Is there a gap in a chain of 4 species with biased exchange?

Each site of an infinite chain has the states |0⟩, |1⟩, |2⟩, |3⟩, and H = Σhᵢ, where hᵢ acts on 2 consecutive sites as P₁ + P₂ + P₃ + P₄ + P₅ + P₆, with orthogonal projectors on
P₁: |01⟩ − 4|10⟩
P₂: 2|02⟩ − |20⟩
P₃: |03⟩ − 3|30⟩
P₄: 2|12⟩ − 3|21⟩
P₅: 2|13⟩ − 3|31⟩
P₆: 3|23⟩ − |32⟩
Bound Δ, the infimum of the positive spectrum over all finite defects and domain walls between zero-energy states.

All bounds are rounded outwards (lower ones down, upper ones up). The percentage after “at least” comes from the printed bounds, and is rounded down.

The moves conserve the counts N(1), N(2) and N(3). Up to period 3, the repeating patterns on which no term acts are 0, 1, 2 and 3.

Upper bounds. H maps a finite defect in such patterns only to other shapes and positions of it, and any positive level among these is at least Δ (z is the Bloch phase per step, tried at ±1). A search of hundreds of defects for low levels gave these examples:
- …000 1 000… only hops, in steps of 1. On it 17H = 17 − 4z − 4z⁻¹. At z = 1 this is 9/17.
- …000 2 000… only hops, in steps of 1. On it 5H = 5 − 2z − 2z⁻¹. At z = 1 this is 1/5.
- …111 2 111… only hops, in steps of 1. On it 13H = 13 − 6z − 6z⁻¹. At z = 1 this is 1/13.
- …000 33 222… reaches more than 1000 shapes. Keeping 3, 10, 40, 200, 1000 of them, always adding the narrowest neighbour (widths up to 3, 4, 5, 7, 8), and minimizing ⟨H²⟩/⟨H⟩, which ignores zero modes, gives Δ ≤ 0.744, 0.295, 0.0692, 0.0150, 0.0111.

On 3 sites, h₁+h₂ splits the strings on which it acts into connected classes. Those with the lowest nonzero levels are:
002 020 200 (and 1 more with this spectrum): [[4,−2,0], [−2,5,−2], [0,−2,1]]/5, eigenvalues 0, 3/5, 7/5
003 030 300 (and 3 more with this spectrum): [[1,−3,0], [−3,10,−3], [0,−3,9]]/10, eigenvalues 0, 7/10, 13/10
012 021 102 120 201 210: [[405,−510,−260,0,0,0], [−510,1649,0,0,−442,0], [−260,0,1924,−442,0,0], [0,0,−442,561,0,−510], [0,−442,0,0,286,−260], [0,0,0,−510,−260,1805]]/1105, characteristic polynomial x(x − 2)(221x² − 442x + 105)², eigenvalues 0, 0.276 (×2), 1.72 (×2), 2
023 032 203 230 302 320: [[17,−3,−4,0,0,0], [−3,2,0,0,−3,0], [−4,0,3,−3,0,0], [0,0,−3,18,0,−3], [0,−3,0,0,17,−4], [0,0,0,−3,−4,3]]/10, characteristic polynomial x(x − 2)(20x² − 40x + 7)², eigenvalues 0, (10 − √65)/10 (×2), (10 + √65)/10 (×2), 2
112 121 211 (and 3 more with this spectrum): [[4,−6,0], [−6,13,−6], [0,−6,9]]/13, eigenvalues 0, 7/13, 19/13
123 132 213 231 312 321: [[157,−39,−60,0,0,0], [−39,53,0,0,−60,0], [−60,0,130,−60,0,0], [0,0,−60,207,0,−39], [0,−60,0,0,130,−60], [0,0,0,−39,−60,103]]/130, eigenvalues 0, 7/13 (×2), 19/13 (×2), 2

Lower bounds. Let εₘ be the least nonzero level of m consecutive terms with open ends. Terms more than 1 apart commute, so their products are ≥ 0, and ‖h‖ ≤ 1. Squaring the block and adding its translates, as Knabe did, then gives Δ ≥ (mεₘ − 1)/(m − 1), which no length below makes positive. A semidefinite program also looks for a γ for which H² − γH splits into positive m-term pieces and positive distant products, so Δ ≥ γ.
m | largest matrix | εₘ ≥ | in the class of | unknowns in the program | γ | seconds
2 | 6 | 0.1937 | 023 | 6 | fails (≈ −0.61) | 0.02
3 | 24 | 0.0749 | 0023 | 96 | fails (≈ −0.15) | 0.07
4 | 60 | 0.0307 | 00223 | 1230 | fails (≈ −0.065) | 0.9
5 | 180 | 0.0117 | 000233 | – | not run | 0.2

So Δ ≤ 0.0111, and none of these lower bounds is positive. The level ε₅ exceeds Δ by at least 5.4%.